A one-dimensional cluster A₂BC with contact forces

The real line holds two bosons A of mass 1, one particle B of mass 2 and one particle C of mass 1. H = Σpᵢ²/2mᵢ + Σgᵢⱼδ(xᵢ − xⱼ) over six pairs (ħ = 1), where g(AA) = −1, g(AB) = −3, g(AC) = −1 and g(BC) = 1. Is A₂BC stable, and where is the bottom E of its spectrum?

Decimal bounds, including those on the margin of stability, are rounded outwards (lower ones down, upper ones up). Percentages come from the printed bounds.

A pair of reduced mass μ has the cusp exp(−κ|x|), with κ = −μg: κ(AA) = 1 × 1/2 = 1/2, κ(AB) = 3 × 2/3 = 2, κ(AC) = 1 × 1/2 = 1/2 and κ(BC) = −1 × 2/3 = −2/3. So A₂ is bound at −½ × 1/2 × 1 = −1/4, AB is bound at −½ × 2 × 3 = −3 and AC is bound at −½ × 1/2 × 1 = −1/4.

Hall–Post: the internal kinetic energy is the sum of the pairs' relative ones with weights (mᵢ + mⱼ)/5, and each weight divides that pair's energy. Dropping the BC repulsion leaves E ≥ −(1/4)/(2/5) − 2 × 3/(3/5) − 2 × (1/4)/(2/5) = −95/8 = −11.8750.

Barta: E is at least the least Hψ/ψ of any positive ψ. The product ψ of the six cusps cancels every δ, and decays in each gap at the rate a = Σκ of the pairs spanning it. With vᵢ = −∂ᵢ ln ψ/mᵢ, the six orderings up to reflection have
ordering | a | v | Hψ/ψ = −Σ½mv² | probability
AABC | 3, 5, 1/3 | −3, −2, 7/3, 1/3 | −9/2 − 2 − 49/9 − 1/18 = −12 | 210/1181
AACB | 3, 5, 10/3 | −3, −2, 5/3, 5/3 | −9/2 − 2 − 25/18 − 25/9 = −32/3 | 21/1181
ABAC | 3, 7/3, 1/3 | −3, 1/3, 2, 1/3 | −9/2 − 1/9 − 2 − 1/18 = −20/3 | 450/1181
ABCA | 3, 7/3, 3 | −3, 1/3, −2/3, 3 | −9/2 − 1/9 − 2/9 − 9/2 = −28/3 | 50/1181
ACAB | 3, 7/3, 10/3 | −3, 2/3, −1, 5/3 | −9/2 − 2/9 − 1/2 − 25/9 = −8 | 45/1181
BAAC | 10/3, 7/3, 1/3 | −5/3, 1, 2, 1/3 | −25/9 − 1/2 − 2 − 1/18 = −16/3 | 405/1181
The least value, in AABC, proves E ≥ −12. The probabilities go as 1/Πa, and averaging gives E ≤ −26192/3543 ≤ −7.3926.

The v need not be a gradient. Squaring ∂ᵢ + mᵢvᵢ proves E ≥ −max Σ½mv² whenever the separation speeds of two neighbours, before and after their exchange, add up to at least −2g: 2 for AA, 6 for AB, 2 for AC and −2 for BC. The optimum rounds to this, with v reversed and negated in mirror images.
ordering | v | Σ½mv²
AABC | −2.55, −1.55, 1.82, 0.44 | 7.8617
AACB | −2.62, −1.62, 1.83, 1.21 | 7.88295
ABAC | −2.98, −0.21, 2.42, 0.96 | 7.8733
ABCA | −2.72, 0.31, −0.69, 2.77 | 7.8698
ACAB | −2.78, 0.3, −1.15, 1.82 | 7.88285
BAAC | −2.12, 1.11, 2.11, 1.03 | 7.86695
In ABAC, for instance, AB has 2.77 + 3.23 = 6 with BAAC, BA has 2.63 + 3.37 = 6 with AABC and AC has −1.46 + 3.46 = 2 with ABCA. Hence E ≥ −7.88295.

For an upper bound, let the rate in a gap depend freely on the two groups that it separates: a = 2.9 for A–ABC, 3.9 for B–A₂C, 0.7 for C–A₂B, 4.5 for A₂–BC and 2.9 for AB–AC.
ordering | probability, rounded to sum to 1 | v | Σ½mv² | contacts Σga
AABC | 0.2204 | −2.9, −1.6, 1.9, 0.7 | 9.340 | −2.9 − 13.5 + 0.7 = −15.7
AACB | 0.0395 | −2.9, −1.6, 0.6, 1.95 | 9.468 | −2.9 − 4.5 + 3.9 = −3.5
ABAC | 0.3419 | −2.9, 0, 2.2, 0.7 | 6.870 | −8.7 − 8.7 − 0.7 = −18.1
ABCA | 0.0825 | −2.9, 0, 0, 2.9 | 8.410 | −8.7 + 2.9 − 2.9 = −8.7
ACAB | 0.0614 | −2.9, 0, −1, 1.95 | 8.508 | −2.9 − 2.9 − 11.7 = −17.5
BAAC | 0.2543 | −1.95, 1, 2.2, 0.7 | 6.968 | −11.7 − 2.9 − 0.7 = −15.3
The unrounded entries give E ≤ −7.6997, and sums of 3, 8 and 24 such functions, with identical particles told apart and then symmetrized, give −7.7377, −7.7609 and −7.7652 (1.0 s).

Against E ≤ −7.7652, relative gaps are 53% for Hall–Post, 55% for Barta and 1.3% for the unrounded v, whose bound is −7.8699 (10 ms). Dropping the BC repulsion lowers that to −8.517. Uncertified, the optimum's multipliers (and the trial state) give probability 0.304 (0.336) to ABAC, 0.213 (0.236) to BAAC and 0.252 (0.233) to AABC, the trial state's three likeliest orderings, while ⟨δ⟩ is 1.43 (1.45) for AA, 2.22 (2.22) for AB, 0.71 (0.63) for AC and 0.44 (0.50) for BC.

The same bound on the fragments gives thresholds of at least −7.3960 for C + A₂B, −13/4 for AB + AC, at least −3.0657 for A + ABC, −1 for B + A₂C and −1/4 for A₂ + BC. So A₂BC is stable, by at least 0.3692, or about 4.8% of |E|.